An electron in a layer with an electric field: hypervirial bounds

In effective atomic units, H = −½ d²/dz² + 0.1z acts in the 1D continuum region 0 < z < 4, with ψ = 0 on both walls. The electric force is 0.1, towards the left wall. Use moments of the density to locate E, the second level, and its force on the wall at z = R = 4, meaning −∂E/∂R at fixed potential.

Bounds, including intermediate ones, are rounded outwards (lower ones down, upper ones up). Gaps come from the printed numbers.

With z = 4x and e = 32E, u = ψ obeys −u″ + Qu = eu, where Q = (64/5)x. Let ∫u² dx = 1 and w = u′(1)². For g(0) = 0, the commutator with g∂ + ∂g gives ⟨Dg⟩ = g(1)w, where Dg = ½g‴ + 2(e − Q)g′ − Q′g. So
  g = x: w = 2e − (192/5)⟨x⟩
  g = x²: w = 4e⟨x⟩ − 64⟨x²⟩
  g = x³: w = 6e⟨x²⟩ + 3 − (448/5)⟨x³⟩
  g = x⁴: w = 8e⟨x³⟩ + 12⟨x⟩ − (576/5)⟨x⁴⟩
  g = x⁵: w = 10e⟨x⁴⟩ + 30⟨x²⟩ − (704/5)⟨x⁵⟩
  g = x⁶: w = 12e⟨x⁵⟩ + 60⟨x³⟩ − (832/5)⟨x⁶⟩
  g = x⁷: w = 14e⟨x⁶⟩ + 105⟨x⁴⟩ − 192⟨x⁷⟩
  g = x⁸: w = 16e⟨x⁷⟩ + 168⟨x⁵⟩ − (1088/5)⟨x⁸⟩
If Dg > 0 inside and g(1) ≤ 0, the two sides have opposite signs, so no level has that e. Dg is linear in e, so checking two energies excludes all between. The windows below are placed knowing the levels, from local-energy bounds.

g = 3x − 72x² + 329x³ − 571x⁴ + 427x⁵ − 116x⁶ has g(1) = 0 and
  Dg = e(6 − 288x + 1974x² − 4568x³ + 4270x⁴ − 1392x⁵) + 987 − (34836/5)x + 17418x² − (182192/5)x³ + (328896/5)x⁴ − (300608/5)x⁵ + (96512/5)x⁶.
At e = 25 that is 1137 − (70836/5)x + 66768x² − (753192/5)x³ + (862646/5)x⁴ − (474608/5)x⁵ + (96512/5)x⁶, which stays above 0.42 on 0 < x < 1, coming closest near x = 0.25.
At e = 27 that is 1149 − (73716/5)x + 70716x² − (798872/5)x³ + (905346/5)x⁴ − (488528/5)x⁵ + (96512/5)x⁶, which stays above 1.1 on 0 < x < 1, coming closest near x = 0.70.
This excludes 25 ≤ e ≤ 27.

g = 3x − 46x² − 61x³ + 1310x⁴ − 3831x⁵ + 4850x⁶ − 2892x⁷ + 667x⁸ has g(1) = 0 and
  Dg = e(6 − 184x − 366x² + 10480x³ − 38310x⁴ + 58200x⁵ − 40488x⁶ + 10672x⁷) − 183 + (78024/5)x − 111986x² + (1482328/5)x³ − 454572x⁴ + (3257304/5)x⁵ − 807040x⁶ + 555264x⁷ − (725696/5)x⁸.
At e = 33 that is 15 + (47664/5)x − 124064x² + (3211528/5)x³ − 1718802x⁴ + (12860304/5)x⁵ − 2143144x⁶ + 907440x⁷ − (725696/5)x⁸, which stays above 3.5 on 0 < x < 1, coming closest near x = 0.28.
At e = 37 that is 39 + (43984/5)x − 125528x² + (3421128/5)x³ − 1872042x⁴ + (14024304/5)x⁵ − 2305096x⁶ + 950128x⁷ − (725696/5)x⁸, which stays above 0.98 on 0 < x < 1, coming closest near x = 0.70.
This excludes 33 ≤ e ≤ 37.

Local-energy bounds show that the second level is the only one between e = 37 and 71, with the next Δ ≈ 49.3 higher. For each degree of g, linear programs extend chains of excluded windows inwards from those two values until the steps become small, each aimed part of the way to the known level and checked exactly. On what is left, any g with g(1) = 1 puts w between the extremes of Dg.
degree | new windows | e ≥ | e ≤ | gap/Δ | w ≥ | w ≤ | seconds
4 | 0 | 37 | 71 | 0.69 | – | – | 0.05
6 | 0 | 37 | 71 | 0.69 | – | – | 0.07
8 | 1 | 37 | 71 | 0.69 | – | – | 0.1
10 | 3 | 44 | 71 | 0.55 | – | – | 0.2
12 | 17 | 45.69 | 46.19 | 0.010 | 71.88 | 72.85 | 0.6
14 | 14 | 45.919 | 45.949 | 6.1e-4 | 72.324 | 72.382 | 0.7
16 | 11 | 45.9307 | 45.9323 | 3.2e-5 | 72.3467 | 72.3496 | 0.7
The best of these give 1.435334 ≤ E ≤ 1.435385, and the force w/(2R³) = w/128 lies between 0.565208 and 0.565232.

The eigenfunction has e ≈ 45.931, ⟨x⟩ ≈ 0.50820 and ⟨x²⟩ ≈ 0.32845 (uncertified), so the first relation reads w ≈ 91.862 − 19.515 ≈ 72.3.